The quadrupole moment Θ_zz of quartet TiCl from energy bounds alone

TiCl has a bond of 2.24 Å, with z pointing from Ti to Cl. Ĥ is the Coulomb Hamiltonian of 9 electrons (30 more are frozen) in 9 orbitals: 10σ² 4π⁴ 11σ¹ 1δ² of Hartree–Fock (ROHF) in def2-TZVP, and the 3 virtual combinations closest to the MINAO space. Its rounded integrals define a finite-basis problem, not the continuum one. Energies are in mEh, with totals counted from E(ROHF) = −1307.973 Eh. The spin-averaged Fock levels are 10σ −471 (92% on Cl), 4π −433 (97% on Cl), 11σ −105 (97% on Ti), 1δ −57 (100% on Ti), 5π 188 (97% on Ti) and 12σ 199 (91% on Ti). Percentages are uncertified weights of orbitals on atoms and, below, of vectors in excitations i → a of the ROHF determinant (only the largest are listed).

ψ is the lowest of 1472 ⁴A₂ states (in C₂v), and A is the quadrupole moment Θ_zz, ½Σq(3z² − r²) over all charges q, about the centre of nuclear charge (in ea₀²). Operators are projected on these states. Enclose ⟨A⟩ in ψ from the concavity of the lowest energy of Ĥ + λA, using a sharp floor under the second level and these trial states, found anew at each λ in fixed orbitals: configuration interaction truncated by excitation rank. Bounds are rounded outwards. Widths are taken from the printed bounds; other table entries, intermediate steps and diagnostics use unrounded values.

As exceptions, the worked example's bounds on ⟨A⟩, its δ, each λ* and ratios quoted in the text come from the printed numbers. The Ritz bound U is rounded up, and Temple's L down.

Shell by shell, ROHF gives 43.131 (nuclei and frozen electrons) − 2×7.223 (10σ) − 4×4.201 (4π) − 8.053 (11σ) − 2×2.535 (1δ) ≈ −1.24. A's spectrum lies between A₋ = −15.6 and A₊ = 15.1. With ψ as a trial state, the lowest ⁴A₂ level of Ĥ + λ(A + 1.2) obeys E₀(λ) ≤ E₀(0) + λ(⟨A⟩ + 1.2). So ⟨A⟩ is enclosed by a Ritz bound U ≥ E₀(0) and Temple's L = E − σ²/(β − E) ≤ E₀(±λ), where E and σ are a trial state's mean energy and spread. β is the second level (at λ = 0, 99% 1δ → 12σ) rounded down, and is proved by an untimed Cholesky factorization after lifting the lowest state. λ is in mEh per ea₀².

CISDTQ (1165 functions) has U = −16.87. At λ = 2, L = −19.316 − 8.1609²/(8 + 19.316) ≈ −21.76, so ⟨A⟩ ≥ −1.2 + (−21.76 + 16.87)/2 ≈ −3.7. At λ = −2, L = −15.838 − 6.2485²/(22 + 15.838) ≈ −16.87, so ⟨A⟩ ≤ −1.2 + (−16.87 + 16.87)/2 ≈ −1.2.
λ | E | σ | β | L | ⟨A⟩
−10 | −24.79 | 3.56 | 50 | −24.97 | ≤ −0.3
−5 | −16.88 | 5.01 | 33 | −17.39 | ≤ −1.0
−2 | −15.84 | 6.25 | 22 | −16.87 | ≤ −1.2
−1 | −16.18 | 6.71 | 19 | −17.46 | ≤ −0.6
−0.5 | −16.48 | 6.95 | 17 | −17.93 | ≤ 1.0
0 | −16.87 | 7.19 | 15 | −18.50 | –
0.5 | −17.35 | 7.43 | 13 | −19.18 | ≥ −5.9
1 | −17.92 | 7.67 | 11 | −19.96 | ≥ −4.3
2 | −19.32 | 8.16 | 8 | −21.76 | ≥ −3.7
5 | −25.52 | 9.55 | −3 | −29.58 | ≥ −3.8
10 | −41.81 | 11.2 | −22 | −48.10 | ≥ −4.4

Summed over excited states, the uncertified curvature −E₀″(0) is χ = 2×1.69²/48 (73% 1δ² → 5π²) + 2×3.63²/127 (91% 11σ → 12σ) + 2×0.934²/205 (91% 11σ 1δ² → 5π² 12σ) + … ≈ 0.353. If the uncertainty δ = U − L(0) = 1.63 and χ stayed constant, ±λ would give a width of 2δ/λ + χλ, which is least, 2.1, at λ* = √(3.26/0.353) ≈ 3.0. Of the actual 2.5, rounding aside, about 70% comes from the errors of L, 29% from curvature and the rest from the error of U.

For each trial space, trying round λ in a range set by λ*, the excitation gap and A's spread, and with the width in units of 0.831, the distance from ROHF's −1.243 to the uncertified true −2.074:
trial | dimension | ms each | δ | λ* | best λ tried | lower | upper | width
ROHF | 1 | <0.1 | 310 | 42 | 2, −10 | A₋ | 13 | 34
CIS | 17 | 0.2 | 300 | 41 | 2, −10 | A₋ | 10 | 31
CISD | 154 | 2 | 35 | 14 | 5, −10 | A₋ | 1 | 20
CISDT | 610 | 26 | 18 | 10 | ±10 | −8.0 | 0.0 | 9.6
CISDTQ | 1165 | 210 | 1.6 | 3.0 | ±2 | −3.7 | −1.2 | 3.0
CISDTQ5 | 1429 | 370 | 0.011 | 0.25 | ±0.2 | −2.17 | −1.98 | 0.23

From CISDTQ to CISDTQ5, δ shrinks 150-fold and the width 13-fold. The ROHF value, −1.243, is first excluded by CISDTQ5, and that proves that correlation in this space lowers ⟨A⟩ by 0.73 to 0.93 ea₀². ⟨A⟩ is negative, as CISDTQ is the first to prove. Of the uncertified shift, −0.831, changes of occupation (chiefly 10σ −0.004, 4π −0.004, 1δ −0.531, 5π +0.534 and 12σ +0.005) supply −0.872. The other 0.041 is off-diagonal, A_pq times the density matrix, with its largest terms from 11σ–12σ (2×3.89×(−0.00697) ≈ −0.054), 4π–5π (4×0.828×0.0150 ≈ 0.050) and 10σ–12σ (2×0.863×0.0251 ≈ 0.043).

Varying Ti–Cl, with new orbitals, CISDTQ5 gives:
Ti–Cl | ROHF value | β − U | δ | λ | lower | upper
2.00 Å | 0.07 | 51 | 0.0093 | ±0.2 | −0.47 | −0.32
2.24 Å | −1.24 | 32 | 0.011 | ±0.2 | −2.17 | −1.98
2.50 Å | −2.18 | 20 | 0.0087 | ±0.2 | −3.41 | −3.22
2.70 Å | −2.77 | 13 | 0.0064 | ±0.2 | −4.13 | −3.96

So ⟨A⟩ falls at each step from 2.00 Å to 2.70 Å.